Band bottom of a hexagonal array of quantum dots with plane group p3

A particle in the infinite continuum has H = −∇²/(4π²) + V. The cell is spanned by two unit vectors 120° apart. With centres in fractional coordinates, V = −3 in discs of radius 0.18 centred at (0.1, 0.4), (0.3, 0.9) and (0.6, 0.7); and V = 0 elsewhere. Bound its least energy E₀.

Bounds are rounded outwards (lower ones down, upper ones up), and each term in a sum's upper bound is rounded up. Percentage widths come from the printed numbers.

The discs fill f = 3×π×0.18²/(√3/2) ≈ 0.352603 of the cell. So ⟨V⟩ ≈ −1.05781, its variance is σ² ≈ 2.054, and −3 ≤ E₀ ≤ −1.057. Wave vectors are listed in the reciprocal basis, so exp(2πi G·r) is periodic for integers G = (h, j), and |G|² = (4/3)[h² + hj + j²]. The ground state is periodic, and every wave but the constant has kinetic energy t = |G|² ≥ 4/3. Temple's bound fails, since 4/3 − 3 doesn't exceed ⟨V⟩. Capping all those t at 4/3 lowers H to 4/3 + V minus 4/3 times the projector on the constant. So E is a lower bound if 4/3 + V − E is positive, with harmonic mean at least 4/3. At E = −2.285 that mean is 1/(0.352603/(4/3 − 0.715) + 0.647397/(4/3 + 2.285)) ≈ 1.3348.

The Fourier coefficients are V(G) = V f F S, where F = 2J₁(x)/x at x = 2π|G| × radius, and S is the mean of exp(−2πi G·r) over the centres. Let w sum |V(G)|² over a set of equivalent G, so that by Parseval the w total σ². Off the constant, H ≥ t − 3, so by the Schur complement any E below −5/3 with Σ w/(t − 3 − E) ≤ ⟨V⟩ − E is a lower bound. Try E = −2.23, with F and w calculated from unrounded values:

G | count | t | x | F | S | w | w/(t − 0.77) ≤
(1, 0) | 6 | 4/3 | 1.31 | 0.801 | −0.103 − 0.317i | 0.479140 | 0.8506
(1, 1) | 6 | 4 | 2.26 | 0.483 | −0.333 − 0.634i | 0.804159 | 0.2490
(2, 0) | 6 | 16/3 | 2.61 | 0.358 | −0.064 − 0.438i | 0.168625 | 0.0370
(1, 2) | 6 | 28/3 | 3.46 | 0.090 | 0.873 | 0.041778 | 0.0049
(2, 1) | 6 | 28/3 | 3.46 | 0.090 | −0.333 + 0.392i | 0.014519 | 0.0017
(3, 0) | 6 | 12 | 3.92 | −0.017 | 0.270 + 0.196i | 0.000228 | 0.0001
(2, 2) | 6 | 16 | 4.52 | −0.105 | −0.206 | 0.0031390 | 0.0003
(1, 3) | 6 | 52/3 | 4.71 | −0.119 | 0.127 | 0.00155 | 0.0001
(3, 1) | 6 | 52/3 | 4.71 | −0.119 | −0.333 + 0.634i | 0.049033 | 0.0030

The remaining 0.492, or 24% of σ², has t ≥ 64/3 and adds at most 0.0240. The total, 1.1707, is under ⟨V⟩ − E ≥ 1.1721, so E₀ ≥ −2.23, which beats −2.285.

In real space, cut out a disc of radius 0.217 around each dot, with a free (Neumann) wall, which can only lower the energy. These don't overlap, and H ≥ 0 between them. At E = −2.182 the radial solution J₀(qr) has q ≈ 5.6827, no node, and u′/u ≈ −3.367 at r = 0.18. The outer solution, with decay rate 9.281 and no slope at the wall, has the lower value −3.370 there. Joined, they make a positive u with Hu ≥ Eu, so E₀ ≥ −2.182, which is better than −2.23.

Now keep all waves below t = Λ, and write [g] for a function's matrix in them. Schur's bound subtracts ([V²] − [V]²)/(Λ − 3 − E) from [V]. Capping the kinetic energy at Λ replaces [V] by [1/(Λ + V − E)]⁻¹ − Λ + E, since a positive g is at least [1/g]⁻¹. Either way, E is a lower bound if t plus that matrix has no eigenvalue below E.

waves | Λ | Ritz (upper) | Schur | capped | width/(⟨V⟩ − E₀) | time
1 | 4/3 | −1.05 | −2.83 | −2.29 | 215% | 5 ms
7 | 4 | −1.36 | −2.04 | −1.82 | 80% | 5 ms
19 | 28/3 | −1.586 | −1.711 | −1.686 | 17% | 4 ms
73 | 28 | −1.628 | −1.644 | −1.643 | 2.6% | 16 ms
199 | 76 | −1.6326 | −1.6356 | −1.6356 | 0.52% | 0.1 s
595 | 676/3 | −1.63325 | −1.63391 | −1.63390 | 0.11% | 2.5 s

So −1.63390 ≤ E₀ ≤ −1.63325. From 73 waves on, the width falls about as Λ^−1.5. The Ritz state has kinetic energy 0.46, and 70% of its weight in the discs, which fill 35%.

Second-order perturbation theory has Σw/t ≈ 0.359355 + 0.201040 + 0.031617 + 0.004476 + 0.001556 + 0.000019 + 0.000196 + 0.000089 + 0.002829, plus at most 0.0231. Its energy, in [−1.683, −1.658], is provably too low.

At other strengths:

V scaled by | ⟨V⟩ | capped, one wave | E₀ from 199 waves
−1 | 1.058 | 0.354 | [0.6118, 0.6134]
0.25 | −0.264 | −0.370 | [−0.3039, −0.3036]
1 | −1.058 | −2.285 | [−1.6356, −1.6326]
4 | −4.231 | −11.172 | [−9.347, −9.322]